The spinless Salpeter equation for two quarks of mass 0.5 GeV in a Coulomb-plus-logarithmic potential

In the continuum in three dimensions (ħ = c = 1, r in GeV⁻¹), H = 2√(p² + 0.25) + V(r), with V = −0.3/r + 0.6 ln r. Bound the lowest level E for ℓ = 0, 1 and 3. Gaps are relative to the kinetic energy, without the rest mass.

Bounds are rounded outwards (lower ones down, upper ones up). Gaps and other percentages come from the printed numbers.

Two local substitutes for the root give lower bounds. One is Herbst's inequality, which in the sector ℓ is |p| ≥ C/r with C = 2Γ(ℓ/2 + 1)²/Γ(ℓ/2 + ½)². It's applied after √(p² + 0.25) ≥ s|p| + 0.5√(1 − s²) for any s in [0, 1]. The other uses that the square root is operator monotone: for any φ(r), 0.25 + p² ≥ M = 0.25 + φ′ + (2ℓ + 2)φ/r − φ², so H ≥ V + 2√M if M ≥ 0. From above, the root lies below each tangent (0.25 + p² + μ²)/(2μ), which gives a Schrödinger operator, and Ritz's method can take it exactly in momentum space. All bounds are proved in interval arithmetic. Brackets show the gap to the best bound on the other side.

For ℓ = 0, where the kinetic energy is about 0.504 (uncertified):
- With C = 2/π and s = 0.76, V + 1.52C/r ≥ 0.6641, with its minimum at r ≈ 1.1, and the mass adds about 0.6499, so E ≥ 1.314 (85%).
- φ = 0.5/r gives M = 0.25/r² + 0.25 and E ≥ 1.091 (129%), tightest at r ≈ 0.80.
- φ = 0.05/r + 0.5r/(0.2 + r) gives M = 0.0475/r² + 0.25 + 1.45/(0.2 + r) − 0.5r/(0.2 + r)² − 0.25r²/(0.2 + r)² and E ≥ 1.679 (13%), tightest at r ≈ 1.3.
- φ = 0.059/r + 0.442r/(0.2 + r) + 0.061r e^(−0.2r) gives M = 0.055519/r² + 0.25 + 0.175802e^(−0.2r) − 0.0122r e^(−0.2r) + 1.273844/(0.2 + r) − 0.003721r²e^(−0.4r) − 0.053924r²e^(−0.2r)/(0.2 + r) − 0.442r/(0.2 + r)² − 0.195364r²/(0.2 + r)² and E ≥ 1.718 (4.9%), tightest at r ≈ 1.3 and 3.1.
- The best φ solves a Klein–Gordon problem: a validated node count shows 0.25 + p² ≥ max(1.722 − V, 0)²/4, so E ≥ 1.722 (4.1%).
- The nonrelativistic tangent μ = 0.5 adds 1 to the level of p²/0.5 + V, at most 0.8685, so E ≤ 1.869 (29%).
- The tangent μ = 0.72 adds about 1.0672 to the level of p²/0.72 + V, at most 0.7338, so E ≤ 1.801 (16%).
- The radial function e^(−0.62r) has ⟨V⟩ ≈ 0.2386 and ⟨p²⟩ = 0.3844, so Jensen's inequality would put its kinetic term below 1.5930. Its momentum density, ∝ p²/(p² + 0.3844)⁴, gives about 1.5045, so E ≤ 1.744 (4.4%).
- Polynomials of 4, 6 and 8 terms times e^(−1.2r) give E ≤ 1.74463, 1.74292 and 1.74284 (1.3 s).
So 1.722 ≤ E ≤ 1.74284, a gap of 4.1%. The last Ritz step gained 0.38% of that.

For ℓ = 1, where the kinetic energy is about 0.413 (uncertified):
- With C = π/2 and s = 0.71, V + 1.42C/r ≥ 1.3011, with its minimum at r ≈ 3.2, and the mass adds about 0.7042, so E ≥ 2.005 (49%).
- φ = 1.5/r gives M = 2.25/r² + 0.25 and E ≥ 1.973 (56%), tightest at r ≈ 3.0.
- φ = 0.12/r + 0.495r/√(4 + r²) gives M = 0.3456/r² + 0.25 + 2.3562/√(4 + r²) − 0.245025r²/(4 + r²) − 0.495r²/(4 + r²)^(3/2) and E ≥ 2.187 (4.6%), tightest at r ≈ 0.83 and 4.8.
- φ = 0.17/r + 0.394r/√(4 + r²) + 0.0222r e^(−0.05r) gives M = 0.4811/r² + 0.25 + 0.103452e^(−0.05r) − 0.00111r e^(−0.05r) − 0.00049284r²e^(−0.1r) + 1.83604/√(4 + r²) − 0.0174936r²e^(−0.05r)/√(4 + r²) − 0.155236r²/(4 + r²) − 0.394r²/(4 + r²)^(3/2) and E ≥ 2.1995 (1.6%), tightest at r ≈ 4.3.
- The best φ gives E ≥ 2.2021 (0.97%).
- The nonrelativistic tangent μ = 0.5 adds 1 to the level of p²/0.5 + V, at most 1.28713, so E ≤ 2.2872 (21%).
- The tangent μ = 0.7 adds about 1.05714 to the level of p²/0.7 + V, at most 1.17510, so E ≤ 2.2323 (7.3%).
- The radial function r e^(−0.53r) has ⟨V⟩ ≈ 0.78921 and ⟨p²⟩ = 0.2809, so Jensen's inequality would put its kinetic term below 1.45726. Its momentum density, ∝ p⁴/(p² + 0.2809)⁶, gives about 1.41781, so E ≤ 2.2071 (1.2%).
- Polynomials of 4, 6 and 8 terms times r e^(−0.8r) give E ≤ 2.206155, 2.206127 and 2.206126 (1.4 s).
So 2.2021 ≤ E ≤ 2.206126, a gap of 0.97%. The last Ritz step gained under 0.1% of that.

For ℓ = 3, where the kinetic energy is about 0.377 (uncertified):
- With C = 9π/8 and s = 0.69, V + 1.38C/r ≥ 1.8191, with its minimum at r ≈ 7.6, and the mass adds about 0.7238, so E ≥ 2.542 (26%).
- φ = 3.5/r gives M = 12.25/r² + 0.25 and E ≥ 2.536 (28%), tightest at r ≈ 7.5.
- φ = 0.96/r + 0.0628r e^(−0.05r) gives M = 5.7984/r² + 0.25 + 0.444624e^(−0.05r) − 0.00314r e^(−0.05r) − 0.00394384r²e^(−0.1r) and E ≥ 2.6347 (1.5%), tightest at r ≈ 6.7 and 14.
- φ = 0.14/r + 0.016r e^(−0.05r) + 0.433r/(2 + r) gives M = 0.9604/r² + 0.25 + 0.13952e^(−0.05r) − 0.0008r e^(−0.05r) − 0.000256r²e^(−0.1r) + 3.77576/(2 + r) − 0.013856r²e^(−0.05r)/(2 + r) − 0.433r/(2 + r)² − 0.187489r²/(2 + r)² and E ≥ 2.6388 (0.38%), tightest at r ≈ 5.6 and 10.
- The best φ gives E ≥ 2.63930 (0.25%).
- The nonrelativistic tangent μ = 0.5 adds 1 to the level of p²/0.5 + V, at most 1.702482, so E ≤ 2.70249 (17%).
- The tangent μ = 0.68 adds about 1.047647 to the level of p²/0.68 + V, at most 1.605315, so E ≤ 2.65297 (3.6%).
- The radial function r³ e^(−0.49r) has ⟨V⟩ ≈ 1.259757 and ⟨p²⟩ = 0.2401, so Jensen's inequality would put its kinetic term below 1.400143. Its momentum density, ∝ p⁸/(p² + 0.2401)¹⁰, gives about 1.381626, so E ≤ 2.64139 (0.55%).
- Polynomials of 4, 6 and 8 terms times r³ e^(−0.5r) give E ≤ 2.6402474, 2.6402469 and 2.6402468 (1.3 s).
So 2.63930 ≤ E ≤ 2.6402468, a gap of 0.25%. The last Ritz step gained under 0.1% of that.

The step from ℓ = 0 to ℓ = 1 is therefore between 0.459 and 0.485 GeV.